Bottom of the lowest band, from local energies, in a hexagonal lattice with plane group p3m1

A particle in the infinite continuum has H = −∇² + V, where

V = −4 C₁ − 2 C₂
C₁ = cos(2x − y) + cos(x − 2y) + cos(x + y)
C₂ = sin(3x − 2y) − sin(3x − y) + sin(2x − 3y) − sin(2x + y) − sin(x − 3y) + sin(x + 2y)

The coordinates are the phases bᵢ·r of the cell's reciprocal basis, so ∇² = ∂x² + ∂x∂y + ∂y², with energies in units of ħ²b₁²/2m. Reciprocal vectors G = (h, j) have integer entries, and |G|² = h² + hj + j². Bound the least energy E₀, which is measured from V's mean.

Bounds are rounded outwards (lower ones down, upper ones up). Percentages come from the printed numbers.

Term by term V ≥ −(4×3 + 2×6) = −24, and subdividing the cell proves V ≥ v = −22.4. To improve on E₀ ≥ −22.4, write H = (∇ + ∇S)†·(∇ + ∇S) + ε, with S real and periodic. Here ε = V + ∇²S − |∇S|² is the local energy of exp(−S). The first term is nonnegative and annihilates exp(−S), so min ε ≤ E₀ ≤ max ε (Barta).

Build S from C₁ and C₂. Each symmetrized wave C below has −∇²C = tC, so its coefficient in ∇Cᵢ·∇Cⱼ is that in CᵢCⱼ times (tᵢ + tⱼ − t)/2.

wave | t | size at most
C₁ | 3 | 3
C₂ | 7 | 6
C₃ = cos x + cos y + cos(x − y) | 1 | 3
C₄ = sin x − sin y − sin(x − y) | 1 | 3
C₅ = sin 2x − sin 2y − sin(2x − 2y) | 4 | 3
C₆ = cos(3x − 2y) + cos(3x − y) + cos(2x − 3y) + cos(2x + y) + cos(x − 3y) + cos(x + 2y) | 7 | 6
C₇ = cos 3x + cos 3y + cos(3x − 3y) | 9 | 3
C₈ = cos(4x − 2y) + cos(2x − 4y) + cos(2x + 2y) | 12 | 3
C₉ = sin(4x − 3y) − sin(4x − y) + sin(3x − 4y) − sin(3x + y) − sin(x − 4y) + sin(x + 3y) | 13 | 6
C₁₀ = cos 4x + cos 4y + cos(4x − 4y) | 16 | 3
C₁₁ = sin 4x − sin 4y − sin(4x − 4y) | 16 | 3
C₁₂ = sin(5x − 3y) − sin(5x − 2y) + sin(3x − 5y) − sin(3x + 2y) − sin(2x − 5y) + sin(2x + 3y) | 19 | 6
C₁₃ = cos(5x − 4y) + cos(5x − y) + cos(4x − 5y) + cos(4x + y) + cos(x − 5y) + cos(x + 4y) | 21 | 6
C₁₄ = cos 5x + cos 5y + cos(5x − 5y) | 25 | 3
C₁₅ = cos(6x − 3y) + cos(3x − 6y) + cos(3x + 3y) | 27 | 3
C₁₆ = cos(6x − 4y) + cos(6x − 2y) + cos(4x − 6y) + cos(4x + 2y) + cos(2x − 6y) + cos(2x + 4y) | 28 | 6

C₁² = 3/2 + C₁ + C₇ + (1/2) C₈, so |∇C₁|² = 9/2 + (3/2) C₁ − (3/2) C₇ − (3/2) C₈
C₁C₂ = −C₄ + C₅ + (1/2) C₂ − (1/2) C₉ − C₁₁ + (1/2) C₁₂, so ∇C₁·∇C₂ = −(9/2) C₄ + 3 C₅ + (3/4) C₂ + (3/4) C₉ + 3 C₁₁ − (9/4) C₁₂
C₂² = 3 − C₃ + C₁ − C₆ + C₈ − C₁₀ + C₁₃ − C₁₄ + C₁₅ − (1/2) C₁₆, so |∇C₂|² = 21 − (13/2) C₃ + (11/2) C₁ − (7/2) C₆ + C₈ + C₁₀ − (7/2) C₁₃ + (11/2) C₁₄ − (13/2) C₁₅ + (7/2) C₁₆

For S = s₁C₁ + s₂C₂, ε has mean −4.5 s₁² − 21 s₂², and its terms include C₁ times −4 − 3 s₁ − 1.5 s₁² − 5.5 s₂² and C₂ times −2 − 7 s₂ − 1.5 s₁s₂.

The coefficients −4/3 and −2/7 would make ∇²S cancel V. Tuned for a term-by-term estimate, S = −0.13 C₂ gives
ε = −0.3549 − 4.09295 C₁ − 1.09 C₂ + 0.10985 C₃ + 0.05915 C₆ − 0.0169 C₈ − 0.0169 C₁₀ + 0.05915 C₁₃ − 0.09295 C₁₄ + 0.10985 C₁₅ − 0.05915 C₁₆.
The waves add up to at most 20.93 in size, so E₀ ≥ −21.3.

Tuned for the true minimum, S = −0.97 C₁ − 0.018 C₂ gives
ε = −4.240854 − 2.503132 C₁ − 1.90019 C₂ + 0.002106 C₃ + 0.15714 C₄ − 0.10476 C₅ + 0.001134 C₆ + 1.41135 C₇ + 1.411026 C₈ − 0.02619 C₉ − 0.000324 C₁₀ − 0.10476 C₁₁ + 0.07857 C₁₂ + 0.001134 C₁₃ − 0.001782 C₁₄ + 0.002106 C₁₅ − 0.001134 C₁₆.
Subdivision proves −13.30 ≤ ε ≤ 7 everywhere.

Since min ε is concave in S, it can be maximized numerically, and then proved by subdivision. The listed waves join S in order of their terms' sizes in the last ε above. The shortfall is measured from the upper end of −12.72276 ≤ E₀ ≤ −12.72275, which Ritz's method and a Schur complement give in 480 fully symmetric functions (the ground state is positive, so it has that symmetry).

waves in S | rounded coefficients of C₁, C₂ | E₀ ≥ | relative shortfall | time
C₁ and C₂ | −0.98, −0.018 | −13.30 | 4.5% | 31 ms
+ C₇, C₈ | −1.1, −0.08 | −12.88 | 1.2% | 56 ms
+ C₄, C₅, C₁₂ | −1.1, 0.05 | −12.7311 | 0.066% | 0.6 s

The dual of the first row minimizes the energy over densities subject only to the uncertainty relation ⟨−∇²⟩ ≥ (9/4) ⟨C₁⟩²/⟨9/2 + (3/2) C₁ − (3/2) C₇ − (3/2) C₈⟩ and those for other mixtures of C₁ and C₂. These means are uncertified:

mean of | relaxed density | ground state
C₁ | 2.5 | 2.5
C₂ | 3.5 | 3.5
−∇² | 3.9 | 4.4

Second-order perturbation theory gives −4²×(3/2)/3 − 2²×3/7 ≈ −9.714, which is provably too high, by about 24% of |E₀|.